Ground-state bootstrap of a Fermi–Pasta–Ulam–Tsingou chain with fixed ends

On the whole of ℝ³, with ħ = 1, H = ½(p_x² + p_y² + p_z²) + V and
  V = 0.5[x² + (y − x)² + (z − y)² + z²] + 0.5[x⁴ + (y − x)⁴ + (z − y)⁴ + z⁴].
Bound the ground energy E₀ on both sides.

Bounds, including derived ones, are rounded outwards (lower ones down, upper ones up). Widths and growth factors come from the printed numbers, and keep two significant digits.

Expanded, V = x⁴ − 2x³y + 3x²y² − 2xy³ + y⁴ − 2y³z + 3y²z² − 2yz³ + z⁴ + x² − xy + y² − yz + z². The ground state is invariant under (x, y, z) → (−x, −y, −z) and (x, z) → (z, x). The partial derivatives of V are
  V_x = 4x³ − 6x²y + 6xy² − 2y³ + 2x − y
  V_y = −2x³ + 6x²y − 6xy² + 4y³ − 6y²z + 6yz² − 2z³ − x + 2y − z
  V_z = −2y³ + 6y²z − 6yz² + 4z³ − y + 2z
Stationarity, ⟨[H, O]⟩ = 0, gives
  O = xp_x: ⟨p_x²⟩ = 4⟨x⁴⟩ − 6⟨x³y⟩ + 6⟨x²y²⟩ − 2⟨xy³⟩ + 2⟨x²⟩ − ⟨xy⟩
  O = yp_y: ⟨p_y²⟩ = −2⟨x³y⟩ + 6⟨x²y²⟩ − 6⟨xy³⟩ + 4⟨y⁴⟩ − 6⟨y³z⟩ + 6⟨y²z²⟩ − 2⟨yz³⟩ − ⟨xy⟩ + 2⟨y²⟩ − ⟨yz⟩
  O = xp_y − yp_x: −2⟨x⁴⟩ + 2⟨x³y⟩ − 2⟨xy³⟩ − 6⟨xy²z⟩ + 6⟨xyz²⟩ − 2⟨xz³⟩ + 2⟨y⁴⟩ − ⟨x²⟩ − ⟨xz⟩ + ⟨y²⟩ = 0
  O = yp_z − zp_y: 2⟨x³z⟩ − 6⟨x²yz⟩ + 6⟨xy²z⟩ − 2⟨y⁴⟩ + 2⟨y³z⟩ − 2⟨yz³⟩ + 2⟨z⁴⟩ + ⟨xz⟩ − ⟨y²⟩ + ⟨z²⟩ = 0
So E₀ = ⟨ε⟩, with ε = 3x⁴ − 6x³y + 9x²y² − 6xy³ + 3y⁴ − 6y³z + 9y²z² − 6yz³ + 3z⁴ + 2x² − 2xy + 2y² − 2yz + 2z².

Every state has ⟨O†O⟩ ≥ 0, and the ground state also has ⟨O†[H, O]⟩ ≥ 0, as O cannot lower its energy. For O = ∂_x + W, with a polynomial W, these are ⟨P⟩ ≥ 0 and ⟨N⟩ ≥ 0, where
  P = xV_x + W² − W_x, N = ½V_xx − 2WV_x + 0.5|∇W|², and likewise in the other variables.

From below:
  O = ∂_x + 1.8x − 0.6y − 0.1z: P₁ = 4x⁴ − 6x³y + 6x²y² − 2xy³ + 5.24x² − 3.16xy − 0.36xz + 0.36y² + 0.12yz + 0.01z² − 1.8
  O = ∂_y − 0.6x + 1.8y − 0.6z: P₂ = −2x³y + 6x²y² − 6xy³ + 4y⁴ − 6y³z + 6y²z² − 2yz³ + 0.36x² − 3.16xy + 0.72xz + 5.24y² − 3.16yz + 0.36z² − 1.8
  O = ∂_z − 0.1x − 0.6y + 1.8z: P₃ = −2y³z + 6y²z² − 6yz³ + 4z⁴ + 0.01x² + 0.12xy − 0.36xz + 0.36y² − 3.16yz + 5.24z² − 1.8
  ε − 0.5P₁ − 0.5P₂ − 0.5P₃ = x⁴ − 2x³y + 3x²y² − 2xy³ + y⁴ − 2y³z + 3y²z² − 2yz³ + z⁴ − 0.805x² + 1.1xy − 0.98y² + 1.1yz − 0.805z² + 2.7
This equals 2.32 + vᵀGv, where the positive pivots of G's Gaussian elimination show that it is a sum of squares:
  v = (z², yz, y², xy, x², 1), G = [1, −1, 0.4, 0, 0, −0.4025; −1, 2.2, −1, 0, 0, 0.55; 0.4, −1, 1, −1, 0.4, −0.49; 0, 0, −1, 2.2, −1, 0.55; 0, 0, 0.4, −1, 1, −0.4025; −0.4025, 0.55, −0.49, 0.55, −0.4025, 0.38], pivots ≈ 1.0, 1.2, 0.54, 0.35, 0.51, 0.014
Hence E₀ ≥ 2.32.

From above:
  O = ∂_x + 2.9x − 0.1y − 0.1z: N₄ = −23.2x⁴ + 35.6x³y + 0.8x³z − 36x²y² − 1.2x²yz + 12.8xy³ + 1.2xy²z − 0.4y⁴ − 0.4y³z − 5.6x² + 0.2xy + 0.4xz + 2.8y² − 0.2yz + 5.215
  O = ∂_y − 0.1x + 2.9y − 0.1z: N₅ = −0.4x⁴ + 12.8x³y − 0.4x³z − 36x²y² + 1.2x²yz + 35.6xy³ − 2.4xy²z + 1.2xyz² − 0.4xz³ − 23.2y⁴ + 35.6y³z − 36y²z² + 12.8yz³ − 0.4z⁴ + 2.8x² + 0.2xy − 0.4xz − 5.6y² + 0.2yz + 2.8z² + 5.215
  O = ∂_z − 0.1x − 0.1y + 2.9z: N₆ = −0.4xy³ + 1.2xy²z − 1.2xyz² + 0.8xz³ − 0.4y⁴ + 12.8y³z − 36y²z² + 35.6yz³ − 23.2z⁴ − 0.2xy + 0.4xz + 2.8y² + 0.2yz − 5.6z² + 5.215
  −ε − 0.2N₄ − 0.2N₅ − 0.2N₆ = 1.72x⁴ − 3.68x³y − 0.08x³z + 5.4x²y² − 3.6xy³ − 0.08xz³ + 1.8y⁴ − 3.6y³z + 5.4y²z² − 3.68yz³ + 1.72z⁴ − 1.44x² + 1.96xy − 0.08xz − 2y² + 1.96yz − 1.44z² − 3.129
This equals −4 + vᵀGv:
  v = (z², yz, y², xz, xy, x², 1), G = [1.72, −1.84, 0.85, −0.04, 0.1, −0.25, −0.72; −1.84, 3.7, −1.8, −0.1, 0, 0.1, 0.98; 0.85, −1.8, 1.8, 0, −1.8, 0.85, −1; −0.04, −0.1, 0, 0.5, −0.1, −0.04, −0.04; 0.1, 0, −1.8, −0.1, 3.7, −1.84, 0.98; −0.25, 0.1, 0.85, −0.04, −1.84, 1.72, −0.72; −0.72, 0.98, −1, −0.04, 0.98, −0.72, 0.871], pivots ≈ 1.7, 1.7, 0.92, 0.48, 0.12, 0.74, 0.034
Hence E₀ ≤ 4.

Give weight 1 to x, y and z and weight 2 to each momentum. Both conditions, for all O up to a total weight, and stationarity, for products of two such O, form a semidefinite program in the moments. Its least and greatest ⟨H⟩ bound E₀, and its duals are checked exactly. The width between the bounds is relative to the zero-point energy, E₀ − min V ≈ 2.83.

constraints | free moments | lower | upper | width | seconds
⟨V⟩ with position moments only | 13 | 0 | none | — | 0.03
weight 2, without ⟨O†[H, O]⟩ ≥ 0 | 12 | 2.39 | none | — | 0.04
weight 2 (13 operators) | 12 | 2.39 | 3.55 | 0.41 | 0.07
weight 3 (32 operators) | 32 | 2.8258 | 2.857 | 0.011 | 0.2
weight 4 (71 operators) | 65 | 2.8277923 | 2.82804 | 8.8×10⁻⁵ | 1
weight 5 (140 operators) | 129 | 2.82780104 | 2.82780132 | 9.9×10⁻⁸ | 10

Trial states give E₀ ≤ 3.07 (Hartree product) and E₀ ≤ 2.82780108 (24 oscillator states a variable). The bootstrap's upper bound passes the first at weight 3.

With constraints left out at weight 4, each bound's distance from the opposite end of the best interval, [2.82780104, 2.82780108], grows by the factor in brackets:

restriction | lower | upper
no product of two momenta | 2.82768 (×14) | 2.82808 (×1.2)
⟨O†O⟩ only without momenta | 2.66 (×19000) | 2.879 (×210)
⟨O†O⟩ only to weight 3 | 2.8261 (×190) | 2.8340 (×26)
no O of weight 4 acts on x or z | 2.8262 (×180) | 2.854 (×110)
no O of weight 4 acts on y | 2.82720 (×68) | 2.840 (×51)

The same constraints bound other means. The further columns are uncertified.

mean of | certified at weight 4 | a loose optimum at weight 2, without ⟨O†[H, O]⟩ ≥ 0 | Hartree product state
x² | [0.25480, 0.25494] | 0.32 | 0.21
y² | [0.27773, 0.27791] | 0.35 | 0.19
xy | [0.08939, 0.08949] | 0.11 | 0 within 10⁻⁴
xz | [0.03943, 0.03954] | 0.051 | 0 within 10⁻⁴
x⁴ | [0.18456, 0.18471] | 0.10 | 0.13
p_x² | [1.11791, 1.11812] | 0.89 | 1.18

The covariance of x and y is in [0.08939, 0.08949], so they are correlated. The variance of y is at least 0.277, so the dipole sum rule makes its polarizability at least 4 × 0.277² ≥ 0.306. The harmonic approximation min V + ½Σω, with min V ≈ 0 and ω ≈ 0.77, 1.41, 1.85, gives 2.015, which is provably too low.